Magnetization steps of spins 1/2 on a heptagonal prism with all its sides capped

All 21 sites have spin s = 1/2. H = Σ J Sᵢ·Sⱼ over 49 bonds:
J = 4 on 1–8, 2–9, 3–10, 4–11, 5–12, 6–13, 7–14
J = 1 on the path 1–2–…–7, the path 8–9–…–14, 1–7, 1–15, 1–21, 2–15, 2–16, 3–16, 3–17, 4–17, 4–18, 5–18, 5–19, 6–19, 6–20, 7–20, 7–21, 8–14, 8–15, 8–21, 9–15, 9–16, 10–16, 10–17, 11–17, 11–18, 12–18, 12–19, 13–19, 13–20, 14–20, 14–21
Bound the lowest energy E(S) of each total spin. With M the total Sᶻ, which M are provably the ground state's in H − hM?

Bounds on E(S) are rounded outwards (lower ones down, upper ones up), and the largest ε is rounded up. Gaps, steps and percentages come from the printed numbers.

The polarized state has E(21/2) = 42×0.25 + 7×1 = 17.5. A magnon Σ uᵢS⁻ᵢ lowers this by ε if εuᵢ = Σⱼ J sⱼ(uᵢ − uⱼ). Here Σⱼ J sⱼ is 4 on {1…14} and 2 on {15…21}, which leads to ε(ε − 3)⁷(ε − 5)(ε³ − (7/2)ε² + (7/2)ε − 7/8)²(ε³ − (37/2)ε² + (227/2)ε − 1847/8)² = 0. The largest ε is the top root of ε³ − (37/2)ε² + (227/2)ε − 1847/8, just under 6.901 (2-fold). Magnons are bosons whose hard cores and SᶻSᶻ repulsion (J > 0) only raise the energy, so E(21/2 − k) ≥ 17.5 − 6.901k, and ε is the saturation field.

For S = 9/2, split H − 5M into solvable pieces and their symmetry images, whose minima add up to a lower bound. S(A) sums the spins on the sites A, and a ⊗ b → c gives the sizes of two spins and of their sum. M′ is a piece's own M:
  0.5 S(1,8,15)² − 1.5M′ is least at spin 1/2: 0.5×0.75 − 1.5×(1/2) = −0.375 [14 images]
  S(1,9)·S(2,8) − M′ is least at 1 ⊗ 1 → 0: −2 − 1×0 = −2 [7 images]
Bonds in several pieces get their full J: 4×1 = 4 on 1–8 (and bonds equivalent by symmetry). The pieces' fields total 2×1.5 + 2×1 = 5 on 1…14; 2×1.5 = 3 on 15…21. The field missing on single spins costs at most 7×2×(1/2) = 7. Subtract the squares' s(s+1) terms, 15.75. The sum is −14×0.375 − 7×2 − 7 − 15.75 = −42, so at M = S, E(S) ≥ −42 + 5S.

A moment bound minimizes ⟨H⟩ requiring only ⟨O†O⟩ ≥ 0 for spin polynomials O of a given degree, and that S² acts as S(S+1) in the moments used. From degree 2 it also uses two facts about a sector's lowest state: ⟨[H, Sᵢ·Sⱼ×Sₖ]⟩ = 0, and ⟨[O, [H, O]]⟩ ≥ 0 for O = Σ c Sᵢ·Sⱼ. At S = 9/2 the sizes are 14 (<0.1 s) and 734 (5 s) moments. Certified bounds on E(S), with the pieces retuned for each S:
S | multiplets | magnons ≥ | pieces ≥ | degree 1 ≥ | degree 2 ≥ | trial ≤
19/2 | 20 | 10.599 | 10.500 | −17.167 | 10.598 | 10.600
17/2 | 189 | 3.698 | 3.500 | −21.793 | 3.700 | 3.910
15/2 | 1120 | −3.203 | −3.500 | −25.574 | −2.775 | −2.333
13/2 | 4655 | −10.104 | −9.500 | −28.511 | −8.577 | −7.953
11/2 | 14,364 | −17.005 | −14.500 | −30.602 | −13.602 | −12.944
9/2 | 33,915 | −23.906 | −19.500 | −31.846 | −18.029 | −17.462
7/2 | 62,016 | −30.807 | −24.500 | −32.239 | −21.752 | −21.738
5/2 | 87,210 | −37.708 | −24.500 | −32.137 | −21.826 | −21.745
3/2 | 90,440 | −44.609 | −24.500 | −32.061 | −21.829 | −21.750
1/2 | 58,786 | −51.510 | −24.500 | −32.015 | −21.828 | −21.754

Relative to the spectrum's width, about 17.5 + 21.754 = 39.254, the worst gaps to the trial energies are 76% for magnons (at S = 1/2), 7.0% for pieces (at S = 7/2), 71% for degree 1 (at S = 19/2) and 1.7% for degree 2 (at S = 11/2).

M = S is lowest wherever its trial energy − hS is below the lower bound − hS′ of every other spin S′. That proves these steps below saturation:
  M = 7/2 between h = −21.738 + 21.826 = 0.088 and −18.029 + 21.738 = 3.709
  M = 17/2 between h = 3.91 + 2.775 = 6.685 and 10.599 − 3.91 = 6.689
The widest of these, at 1/3 of the full M, spans 52% of the saturation field. The table leaves M = 1/2, 3/2, 5/2, 9/2, 11/2, 13/2, 15/2 and 19/2 undecided.